# Anderson's bound from overlapping clusters, with boundary terms: 6 electrons in 5 orbitals of nitrosomethane with its C–H6 bond stretched to 1.50 Å

Nitrosomethane (CH₃NO, SMILES CN=O), with its C–H6 bond stretched from 1.09 to 1.50 Å. Bond lengths in Å: C–N 1.44. We keep 6 electrons in 5 atom-centred combinations of RHF/6-31G* orbitals, and freeze the other 18. They are 1 = sp(C→N), 2 = sp(N→C), 3 = sp(N), 4 = sp(C→H6), 5 = s(H6). Only the Coulomb integrals (pp|qq) and the larger exchange integrals (pq|pq) are kept, and the mean field of the others is included in h. Off-diagonal elements of h that are smaller than 30 millihartree are dropped.

H = Σ h_pq E_pq + ½ Σ (pq|rs) (E_pq E_rs − δ_qr E_ps), where E_pq = a†_p↑ a_q↑ + a†_p↓ a_q↓. It is defined by these rounded integrals, in units of 10 millihartree, with h_pq = h_qp and (pq|rs) = (qp|rs) = (rs|pq). Any others are zero.
h11 = −263, h22 = −318, h33 = −295, h44 = −240, h55 = −176, h12 = −47, h13 = −12, h14 = −6, h23 = −13, h24 = −3, h34 = 9, h35 = −3, h45 = −22
(11|11) = 77, (11|22) = 53, (11|33) = 37, (11|44) = 60, (11|55) = 31, (22|22) = 98, (22|33) = 66, (22|44) = 38, (22|55) = 23, (33|33) = 81, (33|44) = 28, (33|55) = 19, (44|44) = 72, (44|55) = 40, (55|55) = 73
(14|14) = 6, (23|23) = 5

Proved bounds are rounded outwards, and the gaps between them come from the printed numbers. Means, estimates and other approximate numbers below are rounded one at a time, so a list of them can miss its exact total in the last digit, and one that shows as zero may just be small. The bounds and gains that are used to compare choices come from unrounded coefficients, so a proof with rounded ones can differ from them. Choices that are combined are tuned again together, so their gains do not simply add.

The aim is to bound the lowest energy E of 6 electrons from below. If H is a sum of terms H_c on small clusters, and each has the lowest level e_c, then every H_c − e_c is a sum of squares, and E ≥ Σ e_c. Let z1 = E_11 − 1 be the excess of electrons in orbital 1, S1 its spin, T12 = E_12 + E_21 a hop and P12 = (E_12² + E_21²)/2 a pair hop, and so on.

## A trial state

For an upper bound use a Gutzwiller state ψ. Start from the determinant with these molecular orbitals, given as unnormalized combinations of orbitals 1 to 5:
two electrons in each of (35, 50, 0, 3, −4), (0, 0, 25, −2, 2) and (2, 0, −1, 42, 50)
Expand it in occupations of the original orbitals, and multiply each term by g_p for every doubly occupied p, with g = (1, 0.7, 0.75, 0.9, 0.55).
Summing exactly over its determinants gives ⟨z⟩ ≈ (−0.15, 0.14, 0.97, 0.07, −0.03) and E ≤ −1082.29.

## Making H short-ranged

Choose a few clusters so that every hop and exchange integral lies in one, preferring those whose couplings are strong and share an orbital: A = {1, 2, 3}, B = {1, 2, 4}, C = {1, 3, 4} and D = {3, 4, 5}. We allow at most four clusters of three orbitals, and stop sooner if an extra one would add little in that respect.
In terms of the z, H has the constant −902.5, the linear terms −46.5 z1 − 91.5 z2 − 107 z3 − 41 z4 − 26.5 z5, and the repulsion ½ Σ J_pq z_p z_q, with J_pq = (pp|qq) − ½ (pq|pq) for p ≠ q and J_pp = (pp|pp). An exchange integral also contributes (pq|pq)(P_pq − 2 S_p·S_q). The repulsion reaches beyond the clusters, so split it into a part that fits inside them and a long-ranged part W(z) that is a sum of squares when the charges add up to zero. The more is kept inside, the less is lost with W. Tuned numerically for clusters that share each term equally, and rounded, the part inside is
1.9 z1² + 10.7 z2² + 19.5 z3² + 3.6 z4² + 30.9 z5² − 20.3 z1 z2 − 19.9 z1 z3 − 1.6 z1 z4 + 4.5 z2 z3 − 12.8 z2 z4 − 9.3 z3 z4 + 9.4 z3 z5 + 2.1 z4 z5
Exact elimination shows that the rest, W, is nonnegative for charges that add up to zero. So W(z − m) ≥ 0 for m = (−0.2, 0.1, 1, 0.1, 0), which is near ⟨z⟩ and has the same sum as z. Dropping that square leaves W(z) − W(z − m), which has at most a constant and terms that are linear in z. Since Σ z = 1, we can also take a tuned chemical potential μ = −11.5 from every linear term and put it in the constant, which matters because the number of electrons in a cluster is not fixed. Then
H ≥ −933.291 + 20.45 z1 − 22.92 z2 − 55.25 z3 + 7.64 z4 − 5.51 z5 + 1.9 z1² + 10.7 z2² + 19.5 z3² + 3.6 z4² + 30.9 z5² − 20.3 z1 z2 − 19.9 z1 z3 − 1.6 z1 z4 + 4.5 z2 z3 − 12.8 z2 z4 − 9.3 z3 z4 + 9.4 z3 z5 + 2.1 z4 z5 − 47 T12 − 12 T13 − 6 T14 − 12 S1·S4 + 6 P14 − 13 T23 − 10 S2·S3 + 5 P23 − 3 T24 + 9 T34 − 3 T35 − 22 T45

## Equal shares

Divide each term about equally among the clusters that contain it:
HA = 6.8 z1 − 11.5 z2 − 18.4 z3 + 0.6 z1² + 5.3 z2² + 6.5 z3² − 10.2 z1 z2 − 23.5 T12 − 9.9 z1 z3 − 6 T13 + 4.5 z2 z3 − 13 T23 − 10 S2·S3 + 5 P23
HB = 6.8 z1 − 11.42 z2 + 2.5 z4 + 0.6 z1² + 5.4 z2² + 1.2 z4² − 10.1 z1 z2 − 23.5 T12 − 0.8 z1 z4 − 3 T14 − 6 S1·S4 + 3 P14 − 12.8 z2 z4 − 3 T24
HC = 6.85 z1 − 18.4 z3 + 2.5 z4 + 0.7 z1² + 6.5 z3² + 1.2 z4² − 10 z1 z3 − 6 T13 − 0.8 z1 z4 − 3 T14 − 6 S1·S4 + 3 P14 − 4.7 z3 z4 + 4.5 T34
HD = −18.45 z3 + 2.64 z4 − 5.51 z5 + 6.5 z3² + 1.2 z4² + 30.9 z5² − 4.6 z3 z4 + 4.5 T34 + 9.4 z3 z5 − 3 T35 + 2.1 z4 z5 − 22 T45

| cluster | lowest level, rounded down, with its three best numbers of electrons |
| --- | --- |
| A | −42.89 with 2 (singlet); −50.67 with 3 (doublet); −53.2 with 4 (singlet) |
| B | −42.73 with 2 (singlet); −42.75 with 3 (doublet); −42.76 with 4 (singlet) |
| C | −18.5 with 3 (doublet); −18.53 with 4 (singlet); −18.56 with 5 (doublet) |
| D | −32.56 with 3 (doublet); −45.16 with 4 (singlet); −23.62 with 5 (doublet) |

So E ≥ −933.291 − 53.2 − 42.76 − 18.56 − 45.16 = −1092.971.

## Where the clusters disagree

The bound can be low because we dropped a square, or because the separate ground states of the clusters fail to fit together into one state of all the electrons. To fit, they must at least agree about the orbitals that they share. We compare seven types of operator on those orbitals: charges, squared charges, products of charges, hops, spin couplings, pair hops and hops times charges, by which we mean (z_p + z_q) T_pq. Here are the means in those ground states, for up to three operators of each type, on which they differ most.

| operator | in each cluster | in ψ |
| --- | --- | --- |
| z1 | 0.02 in A, −0.43 in B, 0.58 in C | −0.15 |
| z2 | 0.03 in A, 0.44 in B | 0.14 |
| z4 | 0.99 in B, 0.48 in C, 0.09 in D | 0.07 |
| z1² | 0.40 in A, 0.55 in B, 0.58 in C | 0.43 |
| z2² | 0.42 in A, 0.55 in B | 0.43 |
| z4² | 1.00 in B, 0.48 in C, 0.36 in D | 0.35 |
| T12 | 1.91 in A, 1.78 in B | 1.94 |
| S1·S2 | −0.42 in A, −0.34 in B | −0.42 |
| P12 | 0.39 in A, 0.33 in B | 0.40 |
| z1 z3 | 0.00 in A, 0.52 in C | −0.15 |
| T13 | −0.39 in A, 0.32 in C | 0.03 |
| S1·S3 | −0.03 in A, 0.00 in C | 0.00 |
| (z1 + z3) T13 | −0.17 in A, 0.32 in C | 0.01 |
| z1 z4 | −0.43 in B, 0.06 in C | −0.02 |
| T14 | 0.14 in B, 0.93 in C | 0.19 |
| P14 | −0.06 in B, 0.00 in C | 0.00 |
| (z1 + z4) T14 | 0.06 in B, 0.93 in C | 0.00 |
| z3 z4 | 0.42 in C, 0.06 in D | 0.05 |
| (z3 + z4) T34 | −0.36 in C, −0.26 in D | −0.23 |

Adding x times an operator to one cluster and taking it from another leaves the sum unchanged. To first order it raises the bound by x times the difference of the means, so it should be added where its mean is larger. But that holds only until another level of a cluster becomes its lowest, which can be almost at once, as tuning μ tends to leave two levels nearly tied. So the means are only a guide. Even operators that aren't in H can be moved.

Here is the bound when some types of operator may be moved in the best way, with μ and the split of the repulsion tuned again each time (computed, not proved). With exactly equal shares it is about −1092.86, and all the types together would give about −1083.21. To find which of them matter, add them one at a time, best first. Stop at four, or once all the rest would gain less than 1 millihartree or 8% of the remaining gap to the upper bound. Besides rounding, two things can make a proof fall short of these bounds: its tuning favours small coefficients, and leaves W a safety margin.

Alone: charges, −1088.56; squared charges, −1090.83; products of charges, −1092.49; hops, −1088.88; spin couplings, −1092.31; pair hops, −1092.60; hops times charges, −1091.15. Take the charges.

Adding next: squared charges, −1087.77; products of charges, −1088.05; hops, −1084.94; spin couplings, −1088.39; pair hops, −1088.46; hops times charges, −1086.66. Take the hops.

Adding next: squared charges, −1084.44; products of charges, −1084.63; spin couplings, −1084.14; pair hops, −1084.74; hops times charges, −1084.86. Take the spin couplings.

Adding next: squared charges, −1083.78; products of charges, −1083.87; pair hops, −1083.88; hops times charges, −1084.06. Take the squared charges.

## A second bound

Tuned again for that choice, and rounded, the part inside is
11 z1² + 29.5 z2² + 7.7 z3² + 4.4 z4² + 32.9 z5² + 6.1 z1 z2 − 23.2 z1 z3 − 2 z1 z4 + 11.3 z2 z3 − 13 z2 z4 − 36.3 z3 z4 − 17.3 z3 z5 + 4.9 z4 z5
Exact elimination shows that the new W is also nonnegative for charges that add up to zero. With the same m, and μ = 11.2,
H ≥ −923.713 + 2.09 z1 − 50.88 z2 − 52.99 z3 + 11.72 z4 − 1.79 z5 + 11 z1² + 29.5 z2² + 7.7 z3² + 4.4 z4² + 32.9 z5² + 6.1 z1 z2 − 23.2 z1 z3 − 2 z1 z4 + 11.3 z2 z3 − 13 z2 z4 − 36.3 z3 z4 − 17.3 z3 z5 + 4.9 z4 z5 − 47 T12 − 12 T13 − 6 T14 − 12 S1·S4 + 6 P14 − 13 T23 − 10 S2·S3 + 5 P23 − 3 T24 + 9 T34 − 3 T35 − 22 T45

Letting the charges, hops, spin couplings and squared charges move, and rounding, gives
HA = −30.5 z2 − 26 z3 + 7 z1² + 14.7 z2² + 8.8 z3² + 3 z1 z2 − 19.7 T12 − 7.8 S1·S2 − 11.6 z1 z3 − 11.9 T13 − 9.3 S1·S3 + 11.3 z2 z3 − 13 T23 − 10 S2·S3 + 5 P23
HB = −9.2 z1 − 20.38 z2 + 1.2 z4 + 3.7 z1² + 14.8 z2² + z4² + 3.1 z1 z2 − 27.3 T12 + 7.8 S1·S2 − z1 z4 − 5.4 T14 − 11.2 S1·S4 + 3 P14 − 13 z2 z4 − 3 T24
HC = 11.29 z1 − 27.2 z3 + 15.9 z4 + 0.3 z1² + 0.3 z3² + 1.5 z4² − 11.6 z1 z3 − 0.1 T13 + 9.3 S1·S3 − z1 z4 − 0.6 T14 − 0.8 S1·S4 + 3 P14 − 18.1 z3 z4 + 8.6 T34 − 18.5 S3·S4
HD = 0.21 z3 − 5.38 z4 − 1.79 z5 − 1.4 z3² + 1.9 z4² + 32.9 z5² − 18.2 z3 z4 + 0.4 T34 + 18.5 S3·S4 − 17.3 z3 z5 − 3 T35 + 4.9 z4 z5 − 22 T45

| cluster | lowest level, rounded down, with its three best numbers of electrons |
| --- | --- |
| A | −45.56 with 3 (doublet); −45.54 with 4 (singlet); −41.48 with 5 (doublet) |
| B | −52.44 with 2 (singlet); −52.51 with 3 (doublet); −52.52 with 4 (singlet) |
| C | −28.63 with 2 (singlet); −28.62 with 3 (doublet); −28.63 with 4 (triplet) |
| D | −33.48 with 3 (doublet); −33.52 with 4 (singlet); −33.52 with 5 (doublet) |

So E ≥ −923.713 − 45.56 − 52.52 − 28.63 − 33.52 = −1083.943.

The lower bound is at most 1.66 below the upper bound. Evaluating each nonnegative part in ψ shows where that slack lies.

| part | slack |
| --- | --- |
| the dropped square W(z − m) | 0.08 |
| cluster A, above its lowest level | 0.36 |
| cluster B, above its lowest level | 0.52 |
| cluster C, above its lowest level | 0.57 |
| cluster D, above its lowest level | 0.13 |

## Result

So, rounding outwards, −1083.95 ≤ E ≤ −1082.29 is proved for this Hamiltonian. The window is 1.66 wide (about 17 millihartree). Diagonalizing in floating point gives E ≈ −1082.69, which isn't part of the proof.

# The same method for 6 electrons in 5 orbitals of nitrosomethane with its C–H6 bond stretched to 1.80 Å

Nitrosomethane (CH₃NO, SMILES CN=O), with its C–H6 bond stretched from 1.09 to 1.80 Å. Bond lengths in Å: C–N 1.44. We keep 6 electrons in 5 atom-centred combinations of RHF/6-31G* orbitals, and freeze the other 18. They are 1 = sp(C→N), 2 = sp(N→C), 3 = sp(N), 4 = sp(C→H6), 5 = s(H6). Only the Coulomb integrals (pp|qq) and the larger exchange integrals (pq|pq) are kept, and the mean field of the others is included in h. Off-diagonal elements of h that are smaller than 30 millihartree are dropped.

H = Σ h_pq E_pq + ½ Σ (pq|rs) (E_pq E_rs − δ_qr E_ps), where E_pq = a†_p↑ a_q↑ + a†_p↓ a_q↓. It is defined by these rounded integrals, in units of 10 millihartree, with h_pq = h_qp and (pq|rs) = (qp|rs) = (rs|pq). Any others are zero.
h11 = −258, h22 = −314, h33 = −294, h44 = −231, h55 = −165, h12 = −47, h13 = −12, h14 = −6, h23 = −13, h34 = 9, h35 = −3, h45 = −14
(11|11) = 77, (11|22) = 53, (11|33) = 37, (11|44) = 59, (11|55) = 27, (22|22) = 97, (22|33) = 66, (22|44) = 37, (22|55) = 21, (33|33) = 81, (33|44) = 28, (33|55) = 17, (44|44) = 67, (44|55) = 34, (55|55) = 68
(14|14) = 6, (23|23) = 5

The aim is to bound the lowest energy E of 6 electrons from below.

## A trial state

For an upper bound use a Gutzwiller state ψ. Start from the determinant with these molecular orbitals, given as unnormalized combinations of orbitals 1 to 5:
two electrons in each of (14, 20, 0, 1, −2), (0, 0, 10, −1, 1) and (1, 0, −1, 14, 20)
Expand it in occupations of the original orbitals, and multiply each term by g_p for every doubly occupied p, with g = (1, 0.7, 0.75, 0.85, 0.4).
Summing exactly over its determinants gives ⟨z⟩ ≈ (−0.15, 0.14, 0.96, 0.03, 0.01) and E ≤ −1054.75.

## Making H short-ranged

Choose a few clusters so that every hop and exchange integral lies in one, preferring those whose couplings are strong and share an orbital: A = {1, 2, 3}, B = {1, 2, 4}, C = {1, 3, 4} and D = {3, 4, 5}. We allow at most four clusters of three orbitals, and stop sooner if an extra one would add little in that respect.
In terms of the z, H has the constant −888.5, the linear terms −46.5 z1 − 91 z2 − 108 z3 − 42.5 z4 − 32 z5, and the repulsion ½ Σ J_pq z_p z_q, with J_pq = (pp|qq) − ½ (pq|pq) for p ≠ q and J_pp = (pp|pp). An exchange integral also contributes (pq|pq)(P_pq − 2 S_p·S_q). The repulsion reaches beyond the clusters, so split it into a part that fits inside them and a long-ranged part W(z) that is a sum of squares when the charges add up to zero. Tuned numerically for clusters that share each term equally, and rounded, the part inside is
−0.8 z1² + 8.7 z2² + 18.2 z3² + 5.1 z4² + 36.8 z5² − 25.2 z1 z2 − 24.4 z1 z3 − 3 z1 z4 + 2.2 z2 z3 − 16.3 z2 z4 − 13.6 z3 z4 + 7.5 z3 z5 + 8.5 z4 z5
Exact elimination shows that the rest, W, is nonnegative for charges that add up to zero. So W(z − m) ≥ 0 for m = (−0.1, 0.1, 1, 0, 0), which is near ⟨z⟩ and has the same sum as z. Dropping that square leaves W(z) − W(z − m), which has at most a constant and terms that are linear in z. Since Σ z = 1, we can also take a tuned chemical potential μ = −12.9 from every linear term and put it in the constant, which matters because the number of electrons in a cluster is not fixed. Then
H ≥ −923.699 + 27.76 z1 − 16.66 z2 − 50.51 z3 + 11.43 z4 − 10.2 z5 − 0.8 z1² + 8.7 z2² + 18.2 z3² + 5.1 z4² + 36.8 z5² − 25.2 z1 z2 − 24.4 z1 z3 − 3 z1 z4 + 2.2 z2 z3 − 16.3 z2 z4 − 13.6 z3 z4 + 7.5 z3 z5 + 8.5 z4 z5 − 47 T12 − 12 T13 − 6 T14 − 12 S1·S4 + 6 P14 − 13 T23 − 10 S2·S3 + 5 P23 + 9 T34 − 3 T35 − 14 T45

## Equal shares

Divide each term about equally among the clusters that contain it:
HA = 9.3 z1 − 8.3 z2 − 16.8 z3 − 0.3 z1² + 4.3 z2² + 6.1 z3² − 12.6 z1 z2 − 23.5 T12 − 12.2 z1 z3 − 6 T13 + 2.2 z2 z3 − 13 T23 − 10 S2·S3 + 5 P23
HB = 9.3 z1 − 8.36 z2 + 3.8 z4 − 0.3 z1² + 4.4 z2² + 1.7 z4² − 12.6 z1 z2 − 23.5 T12 − 1.5 z1 z4 − 3 T14 − 6 S1·S4 + 3 P14 − 16.3 z2 z4
HC = 9.16 z1 − 16.8 z3 + 3.8 z4 − 0.2 z1² + 6.1 z3² + 1.7 z4² − 12.2 z1 z3 − 6 T13 − 1.5 z1 z4 − 3 T14 − 6 S1·S4 + 3 P14 − 6.8 z3 z4 + 4.5 T34
HD = −16.91 z3 + 3.83 z4 − 10.2 z5 + 6 z3² + 1.7 z4² + 36.8 z5² − 6.8 z3 z4 + 4.5 T34 + 7.5 z3 z5 − 3 T35 + 8.5 z4 z5 − 14 T45

| cluster | lowest level, rounded down, with its three best numbers of electrons |
| --- | --- |
| A | −45.74 with 2 (singlet); −50.42 with 3 (doublet); −51.77 with 4 (singlet) |
| B | −42.02 with 2 (singlet); −42.02 with 3 (doublet); −42.05 with 4 (singlet) |
| C | −17.76 with 3 (doublet); −17.21 with 4 (singlet); −17.83 with 5 (doublet) |
| D | −18.75 with 3 (doublet); −29.53 with 4 (singlet); −17.38 with 5 (doublet) |

So E ≥ −923.699 − 51.77 − 42.05 − 17.83 − 29.53 = −1064.879.

## Where the clusters disagree

The bound can be low because we dropped a square, or because the separate ground states of the clusters fail to fit together into one state of all the electrons. Here are the means in those ground states, for up to three operators of each type, on which they differ most.

| operator | in each cluster | in ψ |
| --- | --- | --- |
| z1 | 0.03 in A, −0.44 in B, 0.61 in C | −0.15 |
| z2 | 0.02 in A, 0.46 in B | 0.14 |
| z4 | 0.98 in B, 0.44 in C, 0.05 in D | 0.03 |
| z1² | 0.40 in A, 0.56 in B, 0.61 in C | 0.43 |
| z2² | 0.42 in A, 0.56 in B | 0.43 |
| z4² | 0.98 in B, 0.44 in C, 0.30 in D | 0.28 |
| T12 | 1.91 in A, 1.75 in B | 1.94 |
| S1·S2 | −0.43 in A, −0.32 in B | −0.42 |
| P12 | 0.38 in A, 0.32 in B | 0.40 |
| z1 z3 | 0.01 in A, 0.56 in C | −0.14 |
| T13 | −0.39 in A, 0.29 in C | 0.03 |
| S1·S3 | −0.03 in A, 0.00 in C | 0.00 |
| (z1 + z3) T13 | −0.17 in A, 0.29 in C | 0.01 |
| z1 z4 | −0.45 in B, 0.05 in C | −0.01 |
| T14 | 0.35 in B, 0.93 in C | 0.21 |
| P14 | −0.05 in B, 0.00 in C | 0.01 |
| (z1 + z4) T14 | 0.12 in B, 0.93 in C | −0.01 |
| z3 z4 | 0.39 in C, 0.00 in D | 0.01 |

Here is the bound when some types of operator may be moved in the best way, with μ and the split of the repulsion tuned again each time (computed, not proved). With exactly equal shares it is about −1064.73, and all the types together would give about −1055.87.

Alone: charges, −1061.48; squared charges, −1062.46; products of charges, −1064.40; hops, −1061.21; spin couplings, −1064.15; pair hops, −1064.41; hops times charges, −1063.27. Take the hops.

Adding next: charges, −1057.45; squared charges, −1059.44; products of charges, −1058.92; spin couplings, −1060.71; pair hops, −1061.10; hops times charges, −1059.60. Take the charges.

Adding next: squared charges, −1057.04; products of charges, −1057.11; spin couplings, −1056.69; pair hops, −1057.22; hops times charges, −1057.30. Take the spin couplings.

Adding next: squared charges, −1056.37; products of charges, −1056.43; pair hops, −1056.40; hops times charges, −1056.57. Take the squared charges.

## A second bound

Tuned again for that choice, and rounded, the part inside is
9.6 z1² + 25.6 z2² + 12.3 z3² + 4.6 z4² + 35.9 z5² + 1.2 z1 z2 − 20.1 z1 z3 − 1.8 z1 z4 + 12.4 z2 z3 − 14.8 z2 z4 − 29.1 z3 z4 − 9.3 z3 z5 + 7 z4 z5
Exact elimination shows that the new W is also nonnegative for charges that add up to zero. With the same m, and μ = −0.7,
H ≥ −916.8 + 10.7 z1 − 39.8 z2 − 51.5 z3 + 14.7 z4 − 5.6 z5 + 9.6 z1² + 25.6 z2² + 12.3 z3² + 4.6 z4² + 35.9 z5² + 1.2 z1 z2 − 20.1 z1 z3 − 1.8 z1 z4 + 12.4 z2 z3 − 14.8 z2 z4 − 29.1 z3 z4 − 9.3 z3 z5 + 7 z4 z5 − 47 T12 − 12 T13 − 6 T14 − 12 S1·S4 + 6 P14 − 13 T23 − 10 S2·S3 + 5 P23 + 9 T34 − 3 T35 − 14 T45

Letting the hops, charges, spin couplings and squared charges move, and rounding, gives
HA = −5.7 z1 − 36 z2 − 29.7 z3 + 6.1 z1² + 12.8 z2² + 14.6 z3² + 0.6 z1 z2 − 21.4 T12 − 5.9 S1·S2 − 10.1 z1 z3 − 12 T13 − 8.8 S1·S3 + 12.4 z2 z3 − 13 T23 − 10 S2·S3 + 5 P23
HB = 6.8 z1 − 3.8 z2 + 1.9 z4 + 3.2 z1² + 12.8 z2² + 1.4 z4² + 0.6 z1 z2 − 25.6 T12 + 5.9 S1·S2 − 0.9 z1 z4 − 5.4 T14 − 11.2 S1·S4 + 3 P14 − 14.8 z2 z4
HC = 9.6 z1 − 21.7 z3 + 12.1 z4 + 0.3 z1² − 0.2 z3² + 1.6 z4² − 10 z1 z3 + 8.8 S1·S3 − 0.9 z1 z4 − 0.6 T14 − 0.8 S1·S4 + 3 P14 − 14.6 z3 z4 + 8.2 T34 − 15.4 S3·S4
HD = −0.1 z3 + 0.7 z4 − 5.6 z5 − 2.1 z3² + 1.6 z4² + 35.9 z5² − 14.5 z3 z4 + 0.8 T34 + 15.4 S3·S4 − 9.3 z3 z5 − 3 T35 + 7 z4 z5 − 14 T45

| cluster | lowest level, rounded down, with its three best numbers of electrons |
| --- | --- |
| A | −47.8 with 3 (doublet); −47.8 with 4 (singlet); −46.78 with 5 (doublet) |
| B | −48.25 with 2 (singlet); −48.27 with 3 (doublet); −48.3 with 4 (singlet) |
| C | −23.8 with 0 (singlet); −23.81 with 5 (doublet); −23.8 with 6 (singlet) |
| D | −19.7 with 2 (singlet); −19.73 with 3 (doublet); −19.73 with 4 (singlet) |

So E ≥ −916.8 − 47.8 − 48.3 − 23.81 − 19.73 = −1056.44.

The lower bound is at most 1.69 below the upper bound.

| part | slack |
| --- | --- |
| the dropped square W(z − m) | 0.00 |
| cluster A, above its lowest level | 0.37 |
| cluster B, above its lowest level | 0.62 |
| cluster C, above its lowest level | 0.52 |
| cluster D, above its lowest level | 0.18 |

## Result

So −1056.44 ≤ E ≤ −1054.75 is proved for this Hamiltonian. The window is 1.69 wide (about 17 millihartree). Diagonalizing in floating point gives E ≈ −1055.25, which isn't part of the proof.